Barta's bound for the XXZ model on a pair of 8-rings joined by one bond

For 16 spins 1/2, H = Σ (SᵢˣSⱼˣ + SᵢʸSⱼʸ + 2 SᵢᶻSⱼᶻ) over 17 bonds: the path 1–2–…–8, the path 9–10–…–16, 1–8, 1–9, 9–16. Bound the lowest energy E with total Sᶻ = 0, and the step from E to the lowest energy with Sᶻ = 1.

Bounds are rounded outwards (lower ones down, upper ones up) unless marked “about”, and the stars' minima are rounded down. Errors and the step's range come from the printed bounds.

Rotating the sublattice {1,3,5,7,10,12,14,16} by π about z (Marshall) makes every exchange element −1/2, so E ≥ min Hψ/ψ for any ψ > 0 on the 12,870 configurations with 8 spins down. If a counts antiparallel bonds, ψ = 1 has Hψ/ψ = 8.5 − 1.5a. As a is at most 17 and averages 17×2×8×8/(16×15) = 136/15, −17 ≤ E ≤ −5.100.

Take ψ = tᵃ with t = 1.61. Exchanging an antiparallel bond's spins adds −½t^(the change in a) to the diagonal energy. The worst configuration at each a:
a | configurations | down spins of the worst | Hψ/ψ
17 | 2 | {2,4,6,8,9,11,13,15} | −8.5 − ½(12t⁻² + 4t⁻³ + t⁻⁴) ≥ −11.369
16 | 2 | {1,3,5,7,9,11,13,15} | −7.5 − ½(4t⁻¹ + 12t⁻²) ≥ −11.057
15 | 48 | {2,4,6,8,9,10,13,15} | −6.5 − ½(t² + 1 + t⁻¹ + 10t⁻² + 2t⁻³) ≥ −10.776
14 | 48 | {1,3,5,7,9,10,12,14} | −5.5 − ½(t³ + 2 + 2t⁻¹ + 9t⁻²) ≥ −10.944
13 | 632 | {1,2,4,6,8,11,13,15} | −4.5 − ½(t⁴ + 4 + 8t⁻²) ≥ −11.403
12 | 600 | {1,3,5,7,9,10,13,14} | −3.5 − ½(t³ + 3t² + 2t⁻¹ + 6t⁻²) ≥ −11.254
11 | 1968 | {1,2,4,6,8,11,12,15} | −2.5 − ½(t⁴ + 2t² + 4 + 4t⁻²) ≥ −11.224
10 | 1840 | {1,2,5,6,9,10,12,14} | −1.5 − ½(2t³ + 3t² + 2 + 3t⁻²) ≥ −11.141
9 | 2700 | {1,2,4,5,8,11,12,15} | −0.5 − ½(t⁴ + 4t² + 4) ≥ −11.044
8 | 2340 | {1,2,5,6,9,10,13,14} | 0.5 − ½(2t³ + 6t²) ≥ −11.450
7 | 1232 | {1,2,4,5,8,11,12,13} | 1.5 − ½(t⁴ + 4t² + 2) ≥ −8.044
6 | 1008 | {1,2,5,6,9,10,11,12} | 2.5 − ½(2t³ + 4t²) ≥ −6.858
5 | 280 | {1…5,8,11,12} | 3.5 − ½(t⁴ + 4t²) ≥ −5.044
4 | 168 | {1…6,9,10} | 4.5 − ½(2t³ + 2t²) ≥ −2.266
1 | 2 | {1…8} | 7.5 − ½(t⁴) ≥ 4.140
So E ≥ −11.450. Raising t worsens the row a = 8, and lowering it a = 17. Numerically, those values of a hold 0.028% and 38% of the true state's weight.

For comparison, a star of d bonds with Sᶻ = m has its lowest level at −Δ/4 − ½√((d+1)²/4 + (Δ² − 1)m²) if |m| ≤ (d − 1)/2, where Δ = 2 is the zz coupling. Its polarized states, at Δd/4, lie higher. H is the sum of the stars of 2 and 3 bonds around {1,3,5,7,10,12,14,16}, with the minima −0.5 − ½√(1.5² + 3×0.5²) and −0.5 − ½√(2² + 3×1²), so E ≥ −7×1.367 − 1.823 = −11.392.

The eigenvector certifies −10.33487 ≤ E ≤ −10.33486. Barta's and Rayleigh's bounds, each optimized, with parameters counted after symmetry and errors relative to that upper end:
  tᵃ (1 parameter): −11.384 (10%) and −9.916 (4.1%)
  a factor per bond (5 parameters): −11.310 (9.4%) and −9.937 (3.8%)
  + pairs at distance 2 (11 parameters, 0.2 s): −11.180 (8.2%) and −10.035 (2.9%)
  + all pairs (26 parameters, 0.4 s): −10.552 (2.1%) and −10.299 (0.35%)
Rayleigh's best t is about 2.253, and at its unrounded value Barta's bound is about −26.2.

With 7 spins down, such functions give [−9.736, −9.356]. So by them alone the step lies between −9.736 + 10.299 = 0.563 and −9.356 + 10.552 = 1.196. That sector's eigenvector certifies [−9.39273, −9.39272], and the two eigenvectors narrow the difference to [0.94213, 0.94215].